The anatomy of a DQG certificate for 1,2-azaborine (C₄H₆BN), (10e, 10o)

The model geometry is planar Cs, with these bond lengths in Å: B–N 1.42; B–C4 1.51; C1–N 1.35; C1–C2 1.36; C2–C3 1.41; C3–C4 1.36; B–H1 1.17; N–H2 1.01; C1–H3 1.08; C2–H4 1.08; C3–H5 1.08; C4–H6 1.08. Angles: C4–B–N 115°, C1–N–B 123°, C3–C4–B 119°, H1–B–N 119°, H2–N–B 121°, H6–C4–B 123°, H3–C1–N 118°, H5–C3–C4 121°, H4–C2–C1 120°. H is the Coulomb Hamiltonian of 10 electrons in the 10 natural orbitals of a ¹A′ CASSCF/6-31G solution, with 16 inner orbitals (16 a′) kept full. This finite model is defined by its integrals in double precision, and its lower bounds say nothing about the continuum.

Orbitals (Cs labels; main atomic weights):
1 (a′): σ(C1–H3); C1 2p 35%, H3 1s 34%, C1 2s 11%
2 (a′): σ(N–H2); N 2p 40%, H2 1s 31%
3 (a″): π(B–N, C1–N); N 2p 67%, B 2p 15%
4 (a″): π(C–C); C2 2p 40%, C3 2p 33%
5 (a″): π(C–C, B–C); C4 2p 36%, C1 2p 29%, C3 2p 14%
6 (a″): π*(C–N, C–C); C1 2p 34%, C4 2p 30%, C3 2p 17%
7 (a″): π*(C1–C2, C2–C3); C2 2p 37%, C3 2p 34%
8 (a″): π*(B–N, B–C4); B 2p 46%, N 2p 12%, non-valence 30%
9 (a′): σ*(N–H2); H2 1s 59%, N 2p 26%
10 (a′): σ*(C1–H3); H3 1s 54%, C1 2p 25%

The determinant Φ with occupations |2222200000⟩ lies at −234.0471 hartree. E is H's lowest singlet eigenvalue, in millihartree (mEh) from there, and −E will be called the correlation energy. Which spin and symmetry blocks of the D, Q and G conditions carry the lower bound, and which squares hold its slack?

Energy bounds are rounded outwards (lower ones down, upper ones up). The gaps and percentages that follow come from the printed numbers, except the channels' shares in Φ and Ψ, which are rounded to add up to 100%.

⟨H⟩ is linear in the one- and two-electron density matrices (the moments), so its minimum under conditions that every state obeys is a lower bound, here certified in interval arithmetic. The minimizing moments are called the optimum. With annihilators a, occupations n = a†a and their total N, ⟨B†B⟩ ≥ 0 for any linear combination B of monomials aa (D), a†a† (Q) or a†a (G). The moments are spin-invariant, and obey the sum rules ⟨X(N − 10)⟩ = ⟨XS_z⟩ = 0 for X = 1 or a†a. So the 10 electrons form 15 singlet and 30 triplet pairs, as do the 10 holes. The singlet operators are P(p,q) = (a_p↑a_q↓ + a_q↑a_p↓)/√2, P(p,p) = a_p↑a_p↓ and C(p,q) = (a†_p↑a_q↑ + a†_p↓a_q↓)/√2, and the triplets are represented by R(p,q) = a_p↑a_q↑ and M(p,q) = a†_p↑a_q↓. Each condition thus splits into a singlet and a triplet channel, which are matrices with a row for each operator.

Full CI (9,772 ¹A′ functions) gives a state Ψ with the leading weights |2222200000⟩ 0.891, |2221111000⟩ 0.026, |2222020000⟩ 0.026, |2220202000⟩ 0.0084, |2022200020⟩ 0.0049, |0222200002⟩ 0.0045 and occupations 1.981, 1.978, 1.973, 1.939, 1.902, 0.105, 0.059, 0.022, 0.021, 0.019. Ψ proves E ≤ −114.63 and is numerically exact, so a lower bound's gap to that is its own slack. DQG gives E ≥ −128.95 in 2.2 s, a gap of 14.32 mEh, or 12% of the correlation energy.

The multipliers found write H − L = Σ w B†B, with L the bound and w ≥ 0 in mEh, up to the sum rules and the spin average. So in Φ the squares add up to −L = 128.95 mEh. These are the largest, with the leading terms of each normalized B (all such details are uncertified).
block | terms of B that annihilate Φ | its other terms | w | ⟨B†B⟩ in Φ | product
G singlet A′ | 0.39 C(9,9) − 0.35 C(2,9) − 0.32 C(3,8) + … | 0.25 C(2,2) + 0.18 C(3,3) − 0.16 C(1,1) − 0.14 C(5,5) − 0.12 C(4,4) + … | 1546 | 0.011 | 17.0
G singlet A′ | 0.73 C(2,9) − 0.35 C(1,9) + 0.27 C(9,9) + … | 0.17 C(2,2) − 0.15 C(1,1) + 0.08 C(9,2) + 0.06 C(8,3) − 0.03 C(9,1) + … | 1111 | 0.013 | 14.4
G singlet A′ | 0.64 C(1,10) + 0.28 C(2,10) + 0.27 C(5,6) + … | 0.19 C(1,1) − 0.14 C(4,4) − 0.14 C(5,5) + 0.10 C(2,2) + 0.08 C(6,5) + … | 885 | 0.016 | 14.2
G triplet A′ | 0.60 M(4,7) + 0.39 M(5,6) − 0.26 M(5,8) + … | −0.14 M(6,5) − 0.11 M(7,4) + 0.03 M(6,4) − 0.03 M(8,3) + 0.03 M(8,5) + … | 255 | 0.034 | 8.67
That is 42% of the sum.

In Ψ they add up to the gap, and the bound would be exact if every B annihilated Ψ. These are the largest there.
block | terms of B that annihilate Φ | its other terms | w | ⟨B†B⟩ in Ψ | product
G singlet A″ | 0.42 C(6,10) − 0.40 C(1,5) + 0.39 C(7,10) + … | −0.01 C(10,5) + … | 162 | 0.0054 | 0.875
G singlet A′ | 0.64 C(1,10) + 0.28 C(2,10) + 0.27 C(5,6) + … | 0.19 C(1,1) − 0.14 C(4,4) − 0.14 C(5,5) + 0.10 C(2,2) + 0.08 C(6,5) + … | 885 | 0.00077 | 0.681
G singlet A′ | 0.39 C(9,9) − 0.35 C(2,9) − 0.32 C(3,8) + … | 0.25 C(2,2) + 0.18 C(3,3) − 0.16 C(1,1) − 0.14 C(5,5) − 0.12 C(4,4) + … | 1546 | 0.00039 | 0.603
G singlet A′ | 0.40 C(5,7) + 0.40 C(4,6) − 0.29 C(6,7) + … | −0.15 C(4,4) + 0.12 C(3,3) − 0.11 C(2,2) + 0.10 C(7,5) + 0.10 C(6,4) + … | 294 | 0.0019 | 0.559
That is 19% of the sum.

Each channel's share of those two sums, over all its squares before rounding, and the bound without it:
channel | rows | in Φ | in Ψ | E ≥ without it | factor on the gap
D singlet | 55 | 12% | 12% | −133.30 | ×1.30
D triplet | 45 | < 1% | 6% | −130.14 | ×1.08
Q singlet | 55 | 14% | 11% | −133.71 | ×1.33
Q triplet | 45 | < 1% | 6% | −129.50 | ×1.04
G singlet | 100 | 50% | 45% | −766 | ×45.5
G triplet | 100 | 24% | 20% | −145.2 | ×2.13

Without the G singlet, the optimum violates G, for example on orbitals 1 [σ(C1–H3)], 3 [π(B–N, C1–N)] and 10 [σ*(C1–H3)]. Take B₁ = a†₃↑a₁↑ and B₂ = a†₃↑a₁₀↑.
rounded mean of | Ψ | optimum
B₁†B₁ = n₁↑(1−n₃↑) = n₁↑ − n₁↑n₃↑ | 0.013 | 0.052
B₂†B₂ = (1−n₃↑)n₁₀↑ = n₁₀↑ − n₃↑n₁₀↑ | 0.000 | 0.013
B₁†B₂ = (1 − n₃↑)a†₁↑a₁₀↑ | 0.000 | 0.184
In the last column the cross term's size exceeds the Cauchy–Schwarz limit √(0.052×0.013) = 0.026. For B = B₁ − B₂, ⟨B†B⟩ = 0.052 + 0.013 − 2×0.184 = −0.303, against 0.013 in Ψ.

Without the G triplet, the optimum violates G, for example on orbitals 4 [π(C–C)], 5 [π(C–C, B–C)], 6 [π*(C–N, C–C)] and 7 [π*(C1–C2, C2–C3)]. Take B₁ = a†₇↑a₄↓, B₂ = a†₆↑a₅↓ and B₃ = a†₄↑a₇↓.
rounded mean of | Ψ | optimum
B₁†B₁ = n₄↓(1−n₇↑) = n₄↓ − n₄↓n₇↑ | 0.959 | 0.959
B₂†B₂ = n₅↓(1−n₆↑) = n₅↓ − n₅↓n₆↑ | 0.937 | 0.938
B₃†B₃ = (1−n₄↑)n₇↓ = n₇↓ − n₄↑n₇↓ | 0.019 | 0.034
B₁†B₂ = a†₄↓a₇↑a†₆↑a₅↓ = −a†₄↓a†₆↑a₇↑a₅↓ | 0.025 | 0.012
B₁†B₃ = a†₄↓a₇↑a†₄↑a₇↓ = −a†₄↑a†₄↓a₇↓a₇↑ | 0.095 | 0.171
B₂†B₃ = a†₅↓a₆↑a†₄↑a₇↓ = −a†₄↑a†₅↓a₇↓a₆↑ | 0.094 | 0.121
For B = B₁ + B₂ − 6B₃, the last column gives ⟨B†B⟩ = 0.959 + 0.938 + 36×0.034 + 2×0.012 − 12×0.171 − 12×0.121 = −0.359, against 0.362 in Ψ.

Without the Q singlet, the optimum violates Q, for example on orbitals 3 [π(B–N, C1–N)], 5 [π(C–C, B–C)] and 6 [π*(C–N, C–C)]. Take B₁ = a†₆↑a†₆↓, B₂ = a†₅↑a†₅↓ and B₃ = a†₃↑a†₃↓.
rounded mean of | Ψ | optimum
B₁†B₁ = (1−n₆↑)(1−n₆↓) = 1 − n₆↑ − n₆↓ + n₆↑n₆↓ | 0.928 | 0.924
B₂†B₂ = (1−n₅↑)(1−n₅↓) = 1 − n₅↑ − n₅↓ + n₅↑n₅↓ | 0.032 | 0.032
B₃†B₃ = (1−n₃↑)(1−n₃↓) = 1 − n₃↑ − n₃↓ + n₃↑n₃↓ | 0.008 | 0.012
B₁†B₂ = a₆↓a₆↑a†₅↑a†₅↓ = a†₅↑a†₅↓a₆↓a₆↑ | −0.159 | −0.161
B₁†B₃ = a₆↓a₆↑a†₃↑a†₃↓ = a†₃↑a†₃↓a₆↓a₆↑ | −0.034 | −0.064
B₂†B₃ = a₅↓a₅↑a†₃↑a†₃↓ = a†₃↑a†₃↓a₅↓a₅↑ | 0.005 | −0.006
For B = B₁ + 3B₂ + 3B₃, the last column gives ⟨B†B⟩ = 0.924 + 9×0.032 + 9×0.012 − 6×0.161 − 6×0.064 − 18×0.006 = −0.138, against 0.220 in Ψ.

Without the D singlet, the optimum violates D, for example on orbitals 5 [π(C–C, B–C)], 6 [π*(C–N, C–C)] and 10 [σ*(C1–H3)]. Take B₁ = a₅↓a₅↑, B₂ = a₆↓a₆↑ and B₃ = a₁₀↓a₁₀↑.
rounded mean of | Ψ | optimum
B₁†B₁ = n₅↑n₅↓ | 0.934 | 0.933
B₂†B₂ = n₆↑n₆↓ | 0.033 | 0.034
B₃†B₃ = n₁₀↑n₁₀↓ | 0.008 | 0.010
B₁†B₂ = a†₅↑a†₅↓a₆↓a₆↑ | −0.159 | −0.165
B₁†B₃ = a†₅↑a†₅↓a₁₀↓a₁₀↑ | −0.003 | −0.030
B₂†B₃ = a†₆↑a†₆↓a₁₀↓a₁₀↑ | 0.001 | −0.009
For B = B₁ + 4B₂ + 3B₃, the last column gives ⟨B†B⟩ = 0.933 + 16×0.034 + 9×0.010 − 8×0.165 − 6×0.030 − 24×0.009 = −0.149, against 0.268 in Ψ.

Without the D triplet, the optimum violates D, for example on orbitals 3 [π(B–N, C1–N)], 4 [π(C–C)] and 8 [π*(B–N, B–C4)]. Take B₁ = a₈↑a₄↑ and B₂ = a₈↑a₃↑.
rounded mean of | Ψ | optimum
B₁†B₁ = n₄↑n₈↑ | 0.0089 | 0.0069
B₂†B₂ = n₃↑n₈↑ | 0.0030 | 0.0009
B₁†B₂ = n₈↑a†₄↑a₃↑ | 0.0032 | 0.0035
In the last column the cross term's size exceeds the Cauchy–Schwarz limit √(0.0069×0.0009) = 0.0025. For B = B₁ − 2B₂, ⟨B†B⟩ = 0.0069 + 4×0.0009 − 4×0.0035 = −0.0035, against 0.0081 in Ψ.

Dropping a single symmetry block of G gives these lower bounds, and factors on the gap.
symmetry | rows | singlet | triplet
A′ | 52 | −723 (×42.5) | −145.1 (×2.13)
A″ | 48 | −133.15 (×1.29) | −128.96 (×1.00)